Consistent marginals for a spin-½ chain with XX, X and Z terms

Each site n ∈ ℤ has a spin ½, with Pauli matrices Xₙ, Yₙ, Zₙ, and

H = Σₙ [XₙXₙ₊₁ + 0.5 Xₙ − Zₙ].

Bound the ground-state energy per site, e, by requiring a cluster's density matrix to look translation invariant.

Gaps and percentages come from the printed, rounded numbers, unless stated otherwise.

On sites 1, 2, 3, sharing each term equally among its copies gives

K = (1/2) (X₁X₂ + X₂X₃) + (1/6) (X₁ + X₂ + X₃) − (1/3) (Z₁ + Z₂ + Z₃),

whose translates add up to H. The lowest of the 8 levels of K is −1.4310. So e ≥ −1.4310 (bounds are verified and rounded outwards). Averaged over translations, the true state has the same reduced density matrix (marginal) on sites 1, 2 and on 2, 3, and minimizing ⟨K⟩ under that condition raises the bound to −1.3506. To see what matters, each row below requires one more operator to have the same mean on all its copies in the cluster. Each was picked for its gain and simplicity, from up to 13 tried at that step.

operator | copies' means in the previous optimal density matrix | e ≥ | part of the full gain so far
Xₙ | −0.69, 0.66, −0.69 | −1.3755 | 69%
Zₙ | 0.75, 0.62, 0.75 | −1.3506 | 100%

The multipliers of these conditions add terms that cancel between translates. Rounded, they give the certificate

K′ = 0.5 X₁X₂ + 0.5 X₂X₃ + 0.12 X₁ + 0.26 X₂ + 0.12 X₃ − 0.16 Z₁ − 0.68 Z₂ − 0.16 Z₃.

The lowest of the 8 levels of K′ is −1.35215. So e ≥ −1.3522. The last row's −1.3506 uses the multipliers before rounding, in a separate certificate.

On sites 1…4, equal shares give −1.3590, and equal marginals on 1, 2, 3 and on 2, 3, 4 give −1.3241.

operator | copies' means in the previous optimal density matrix | e ≥ | part of the full gain so far | lost if only this row is dropped (from unrounded values)
Zₙ | 0.77, 0.63, 0.63, 0.77 | −1.3411 | 51% | 80%
Xₙ | −0.25, 0.003, 0.003, −0.25 | −1.3309 | 81% | 47%
XₙXₙ₊₁ | −0.64, −0.55, −0.64 | −1.3242 | 99.7% | 19%

Rounded, the multipliers of these conditions give

K″ = 0.25 X₁X₂ + 0.5 X₂X₃ + 0.25 X₃X₄ + 0.05 X₁ + 0.2 X₂ + 0.2 X₃ + 0.05 X₄ − 0.05 Z₁ − 0.45 Z₂ − 0.45 Z₃ − 0.05 Z₄.

The lowest of the 16 levels of K″ is −1.32583. So e ≥ −1.3259. The last row's −1.3242 uses the multipliers before rounding, and the full −1.3241 uses all the conditions, in separate certificates.

Matrix-product states of bond dimension χ give e ≤ −1.290 (χ = 2), −1.2923 (χ = 4) and −1.2924 (χ = 8 to 32). The best product state found has −1.2630, so the correlation energy is about 0.0294. The table's three lower bounds impose no condition, equal means for the terms of H, and equal marginals. The gap from the third to −1.2924 is given relative to the correlation energy.

cluster | states | no condition | terms of H | marginals | gap | time
1, 2 | 4 | −1.430 | −1.430 | −1.430 | 468% | 0.3 s
1, 2, 3 | 8 | −1.4310 | −1.3506 | −1.3506 | 198% | 0.01 s
1…4 | 16 | −1.3590 | −1.3242 | −1.3241 | 108% | 0.02 s
1…5 | 32 | −1.373 | −1.313 | −1.312 | 67% | 0.02 s
1…6 | 64 | −1.339 | −1.306 | −1.306 | 46% | 0.09 s
1…7 | 128 | −1.349 | −1.3023 | −1.3018 | 32% | 2 s

Hence −1.3018 ≤ e ≤ −1.2924. The lower bound comes from the marginals on sites 1…7, by a separate certificate that is not printed. On sites 1…7, operators outside H close 5% of the gap left at −1.3023.

uncertified mean | optimum on 3 spins | on 7 | trial state
XₙXₙ₊₁ | −0.630 | −0.592 | −0.560
Xₙ | −0.071 | −0.075 | −0.081
Zₙ | 0.685 | 0.672 | 0.691

The optimum has entropy under 0.01 bits on sites 1, 2, 3 but 0.62 on 1, 2, a drop that no translation-invariant state can have. On 1…7 the drop is 0.56 bits.

With coefficient g on O = Zₙ, equal marginals within sites 1…6 and freshly optimized trial states with χ ≤ 16 give:

g | e ≥ | e ≤ | product state | gap | ⟨O⟩ at the optimum | in the trial state
−0.25 | −1.016733 | −1.016719 | −1.016648 | 20% | 0.135 | 0.134
−0.5 | −1.06835 | −1.06760 | −1.06639 | 62% | 0.283 | 0.275
−1 | −1.306 | −1.2924 | −1.2630 | 46% | 0.672 | 0.691
−1.5 | −1.7017 | −1.6981 | −1.5856 | 3.2% | 0.870 | 0.880
−2 | −2.15400 | −2.15301 | −2.03119 | 0.81% | 0.930 | 0.932